The ground-state spin of Cr₁₅ as a ring of 15 with third-neighbour bonds

All 15 sites are Cr³⁺ (s = 3/2). H = Σ J Sᵢ·Sⱼ over 30 bonds (model values, cm⁻¹):
J = 10 on 1–2, 1–15, 2–3, 3–4, 4–5, 5–6, 6–7, 7–8, 8–9, 9–10, 10–11, 11–12, 12–13, 13–14, 14–15
J = 4 on 1–4, 1–13, 2–5, 2–14, 3–6, 3–15, 4–7, 5–8, 6–9, 7–10, 8–11, 9–12, 10–13, 11–14, 12–15
Without diagonalizing, which total spin from 1/2 to 45/2 has the least energy E(S)? M is the total Sᶻ.

Bounds are rounded outwards (lower ones down, upper ones up). Differences and the percentage come from the printed bounds.

Lieb–Mattis fails on the loop 1–4–7–10–13–1, with its 5 antiferromagnetic bonds. A best collinear state turns 2, 4, 6, 8, 10, 12, 14 down and frustrates 1–13, 1–15, 2–14, 3–15, for an energy −472.5 + 2×49.5 = −373.5 and |M| = 3/2. A matrix-product state certifies E(1/2) ≤ −520.38. Any sector with a lower bound above that is out.

Split H − 28M into solvable pieces and their symmetry images, whose minima add up to a lower bound. S(A) sums the spins on the sites A, and a ⊗ b → c gives the sizes of two spins and of their sum. M′ is a piece's own M:
  3 S(1,3)·S(2,4) − 6M′ is least at 3 ⊗ 3 → 1: 3×(−11) − 6×1 = −39 [15 images]
  0.5 S(1,3)·S(4,15) − M′ is least at 3 ⊗ 3 → 1: 0.5×(−11) − 1×1 = −6.5 [15 images]
Bonds in several pieces get their full J: 3×3 + 2×0.5 = 10 on 1–2; 3 + 2×0.5 = 4 on 1–4 (and bonds equivalent by symmetry). The pieces' fields total 4×6 + 4×1 = 28 on every site. The sum is −15×39 − 15×6.5 = −682.5, so at M = S, E(S) ≥ −682.5 + 28S. That reaches −520.38 at S ≈ 5.79, and excludes S ≥ 13/2.

A moment bound minimizes ⟨H⟩ requiring only ⟨O†O⟩ ≥ 0 for spin polynomials O of a given degree (at degree 3, scalars and vectors on connected sites), and that S² acts as S(S+1) in the moments used. Optimality adds two facts about a sector's lowest state: ⟨[H, Sᵢ·Sⱼ×Sₖ]⟩ = 0, and ⟨[O, [H, O]]⟩ ≥ 0 for O = Σ c Sᵢ·Sⱼ. Certified bounds on E(S) (costs are for S = 1/2), with a dash where one wasn't run:
S | multiplets | degree 1 (7 moments, <0.1 s) ≥ | degree 2 (231, 0.4 s) ≥ | + optimality (231, 0.7 s) ≥ | + degree 3 (1887, 16 s) ≥ | trial ≤
1/2 | 4,833,010 | −730.89 | −527.07 | −525.70 | −522.05 | −520.38
3/2 | 8,976,188 | −725.49 | −521.93 | −520.29 | −516.78 | −512.72
5/2 | 1.2×10⁷ | −716.48 | −512.83 | – | – | –
7/2 | 1.3×10⁷ | −703.87 | −499.67 | – | – | –
9/2 | 1.3×10⁷ | −687.66 | −482.55 | – | – | –
11/2 | 1.2×10⁷ | −667.85 | −461.53 | – | – | –
The spins not listed are already excluded.

Degree 1 removes none; degree 2 removes S = 5/2 to 11/2; optimality removes S = 3/2. E(1/2) is enclosed to 1.67 cm⁻¹ (0.32% of 520.38). So the ground state has S = 1/2, and not the collinear 3/2. The lowest level of another spin lies between −516.78 + 520.38 = 3.6 and −512.72 + 522.05 = 9.33 cm⁻¹ higher.

Uncertified, symmetrized ⟨Sᵢ·Sⱼ⟩ at S = 1/2 in the last relaxation (trial state in brackets), for one bond of each symmetry class: −2.74 (−2.73) on 1–2, −1.86 (−1.86) on 1–4.